Matching powers in a factorization for a well with exponential walls

(a) A particle on the line has H = −d²/dx² + V with V = (1/4)e^(−4x) − (3/2)e^(−2x) − (1/2)e^(−x) + (1/4)e^(2x) (ħ²/2m = 1). E₀ is its lowest energy. Choose the factorization so as to cancel as much of V as possible. Does it give E₀ exactly?
(b) As in (a), with V = (9/4)e^(−4x) − (9/2)e^(−2x) − (3/2)e^(−x) + (1/4)e^(2x).
(c) As in (a), with V = 4e^(−4x) − 6e^(−2x) − 2e^(−x) + (1/4)e^(2x).

Bounds are rounded outwards (lower ones down, upper ones up). Percentages come from the rounded numbers as printed.

(a) Put y = e^(−x) > 0, so that y′ = −y and V = y⁴/4 − 3y²/2 − y/2 + 1/(4y²).

For real W(x), integrating ‖ψ′ + Wψ‖² by parts gives H = A†A + U, with A = d/dx + W and U = V + W′ − W². As A†A ≥ 0, E₀ ≥ inf U, and a number lies under U if the difference can be written with no negative term. Take W = ay² + by + k + s/y, and cancel the coefficients in U of
  y⁴: 1/4 − a² = 0, take a = −1/2
  y³: −2ab = b = 0, so b = 0
  y²: −2ak − b² − 2a − 3/2 = k − 1/2 = 0, so k = 1/2
  y: −2as − 2bk − b − 1/2 = s − 1/2 = 0, so s = 1/2

With W = −y²/2 + 1/2 + 1/(2y),
  W′ = y² + 1/(2y) and W² = y⁴/4 − y²/2 − y/2 + 1/4 + 1/(2y) + 1/(4y²)
  U = −1/4
is constant. A annihilates χ = exp(−∫W), and W runs from −∞ to ∞, so χ decays at both ends. So E₀ = −1/4 exactly.

For comparison: take ψ = φ = y^(5/2) e^(−2y), so that ψ′/φ = 2y − 5/2. Averaging over the normalized φ², ⟨yⁿ⁺¹⟩/⟨yⁿ⟩ = (n + 5)/4, so ⟨1/y²⟩ = 4/3, ⟨y⟩ = 5/4, ⟨y²⟩ = 15/8 and ⟨y⁴⟩ = 105/16. Then
  kinetic = ⟨4y² − 10y + 25/4⟩ = 15/2 − 25/2 + 25/4 = 5/4
  potential = ⟨y⁴/4 − 3y²/2 − y/2 + 1/(4y²)⟩ = 105/64 − 45/16 − 5/8 + 1/3 = −281/192
and E₀ ≤ 5/4 − 281/192 = −41/192 < −0.213. That is too high by 1.3% of the zero-point energy (2.81).

(b) Put y = e^(−x) > 0, so that y′ = −y and V = 9y⁴/4 − 9y²/2 − 3y/2 + 1/(4y²).

Take W = ay² + by + k + s/y, and cancel the coefficients in U of
  y⁴: 9/4 − a² = 0, take a = −3/2
  y³: −2ab = 3b = 0, so b = 0
  y²: −2ak − b² − 2a − 9/2 = 3k − 3/2 = 0, so k = 1/2
  y: −2as − 2bk − b − 3/2 = 3s − 3/2 = 0, so s = 1/2

With W = −3y²/2 + 1/2 + 1/(2y),
  W′ = 3y² + 1/(2y) and W² = 9y⁴/4 − 3y²/2 − 3y/2 + 1/4 + 1/(2y) + 1/(4y²)
  U = −1/4
is constant. A annihilates χ = exp(−∫W), and W runs from −∞ to ∞, so χ decays at both ends. So E₀ = −1/4 exactly.

For comparison: take ψ = φ = y^(13/4) e^(−15y/4), so that ψ′/φ = 15y/4 − 13/4. Averaging over the normalized φ², ⟨yⁿ⁺¹⟩/⟨yⁿ⟩ = (2n + 13)/15, so ⟨1/y²⟩ = 25/11, ⟨y⟩ = 13/15, ⟨y²⟩ = 13/15 and ⟨y⁴⟩ = 4199/3375. Then
  kinetic = ⟨225y²/16 − 195y/8 + 169/16⟩ = 195/16 − 169/8 + 169/16 = 13/8
  potential = ⟨9y⁴/4 − 9y²/2 − 3y/2 + 1/(4y²)⟩ = 4199/1500 − 39/10 − 13/10 + 25/44 = −7559/4125
and E₀ ≤ 13/8 − 7559/4125 = −6847/33000 < −0.207. That is too high by 1.3% of the zero-point energy (3.35).

(c) Put y = e^(−x) > 0, so that y′ = −y and V = 4y⁴ − 6y² − 2y + 1/(4y²).

Take W = ay² + by + k + s/y, and cancel the coefficients in U of
  y⁴: 4 − a² = 0, take a = −2
  y³: −2ab = 4b = 0, so b = 0
  y²: −2ak − b² − 2a − 6 = 4k − 2 = 0, so k = 1/2
  y: −2as − 2bk − b − 2 = 4s − 2 = 0, so s = 1/2

With W = −2y² + 1/2 + 1/(2y),
  W′ = 4y² + 1/(2y) and W² = 4y⁴ − 2y² − 2y + 1/4 + 1/(2y) + 1/(4y²)
  U = −1/4
is constant. A annihilates χ = exp(−∫W), and W runs from −∞ to ∞, so χ decays at both ends. So E₀ = −1/4 exactly.

For comparison: take ψ = φ = y^(7/2) e^(−9y/2), so that ψ′/φ = 9y/2 − 7/2. Averaging over the normalized φ², ⟨yⁿ⁺¹⟩/⟨yⁿ⟩ = (n + 7)/9, so ⟨1/y²⟩ = 27/10, ⟨y⟩ = 7/9, ⟨y²⟩ = 56/81 and ⟨y⁴⟩ = 560/729. Then
  kinetic = ⟨81y²/4 − 63y/2 + 49/4⟩ = 14 − 49/2 + 49/4 = 7/4
  potential = ⟨4y⁴ − 6y² − 2y + 1/(4y²)⟩ = 2240/729 − 112/27 − 14/9 + 27/40 = −57037/29160
and E₀ ≤ 7/4 − 57037/29160 = −6007/29160 < −0.206. That is too high by 1.2% of the zero-point energy (3.53).